Exact dimer ground states of a spin-(3/2, 3/2, ½, ½, ½) chain with two dimers and a lone spin per cell

Each cell n ∈ ℤ has spins aₙ, bₙ, cₙ, dₙ and fₙ of lengths 3/2, 3/2, ½, ½ and ½ (ħ = 1), in that order. With Tₙ = aₙ + bₙ and Uₙ = cₙ + dₙ,

H = D + λV, D = Σₙ [0.5 Tₙ² + Uₙ²], V = Σₙ [fₙ·Tₙ₊₁ + cₙ·Tₙ + dₙ·Tₙ + aₙ·Uₙ + 2 fₙ·Uₙ].

Singlets on these dimers have energy 0. Bracket the range −λ₋ ≤ λ ≤ λ₊ in which no state is lower.

Bounds are rounded outwards (lower ones down, upper ones up), but values after ≈ are rounded to the nearest. Percentages come from the printed bounds.

If C is a spin, or a sum of spins, outside a dimer of total spin T, and has length at most ℓ, then −r T²/2 ≤ C·T ≤ ℓ T²/2, with r = 1 for ℓ = ½ and ℓ + 1 otherwise, the triplet being the worst case. H ≥ 0 as long as each dimer's term in D pays for its terms in λV.

For λ > 0, the terms of V, grouped by dimer, obey (fₙ₋₁ + cₙ + dₙ)·Tₙ ≥ −(5/2) Tₙ²/2 and (aₙ + fₙ)·Uₙ + fₙ·Uₙ ≥ −(3 + 1) Uₙ²/2, so λ₊ ≥ 2/5. H is also the sum of the translates of

0.5 T₂² + U₂² + λ[f₁·T₂ + c₂·T₂ + d₂·T₂ + a₂·U₂ + 2 f₂·U₂],

which on f₁…f₂ first turns negative at |λ| = 0.5021 for total spin 0, 0.5882 for 1, 0.8462 for 2 and 1.3058 for 3 (and no sooner for any other), so λ₊ ≥ 0.502.

Any state with ⟨λV⟩ < 0 wins once |λ| > ⟨D⟩/|⟨V⟩|. Trial states that gained little or nothing are left out. As a product state that repeats every two cells, couple a₁ with b₁ to a singlet, so that ⟨a₁·b₁⟩ = −15/4; couple c₁ with d₁ to a singlet, so that ⟨c₁·d₁⟩ = −3/4; likewise d₂ with f₂; couple b₂ + c₂ (spin 2) with a₂ to total spin ½, pointing down, so that ⟨a₂·b₂⟩ = −27/8, ⟨a₂·c₂⟩ = −9/8, ⟨bᶻ₂⟩ = −3/4, ⟨cᶻ₂⟩ = −1/4 and ⟨aᶻ₂⟩ = 1/2; point f₁ up. Per cell this has ⟨D⟩ = 15/16 and ⟨V⟩ = −25/16, so λ₊ ≤ 3/5. The best state of a finite run, with singlets and unpolarized lone spins elsewhere, gives λ₊ ≤ 0.5717 on a₁…f₁ (total spin ½) and 0.5022 on f₁…f₂ (0). Sharing each term among its copies in a cluster, equally or optimally, gives these lower bounds on λ₊:

best cluster tried of each length | equal shares | optimized | short of 0.5022 by | time
f₁…f₂ | 0.5021 | 0.5021 | 0.020% | 0.04 s

So 0.5021 ≤ λ₊ ≤ 0.5022. The lower bound comes from the row f₁…f₂, and the upper from the finite run f₁…f₂, by separate certificates that are not printed.

For λ < 0, the terms of −V, grouped by dimer, obey −(fₙ₋₁ + cₙ + dₙ)·Tₙ ≥ −(3/2) Tₙ²/2 and −(aₙ + fₙ)·Uₙ − fₙ·Uₙ ≥ −(2 + 1/2) Uₙ²/2, so λ₋ ≥ 2/3. H is also the sum of the translates of

0.5 T₂² + U₂² + λ[f₁·T₂ + c₂·T₂ + d₂·T₂ + a₂·U₂ + 2 f₂·U₂],

which on f₁…f₂ first turns negative at |λ| = 1.1282 for total spin 1, 1.0101 for 2, 0.8961 for 3 and 0.9741 for 4 (and no sooner for any other), so λ₋ ≥ 0.896.

As a product state that repeats every cell, point a₁, b₁, c₁, d₁, f₁ up. Per cell this has ⟨D⟩ = 8 and ⟨V⟩ = 7, so λ₋ ≤ 8/7 ≈ 1.1429. Finite runs give λ₋ ≤ 1.0569 on a₁…f₁ (total spin 5/2) and 0.8962 on f₁…f₂ (3). Clusters give these lower bounds on λ₋:

best cluster tried of each length | equal shares | optimized | short of 0.8962 by | time
f₁…f₂ | 0.8961 | 0.8961 | 0.011% | 0.04 s

So 0.8961 ≤ λ₋ ≤ 0.8962. The lower bound comes from the row f₁…f₂, and the upper from the finite run f₁…f₂, by separate certificates that are not printed.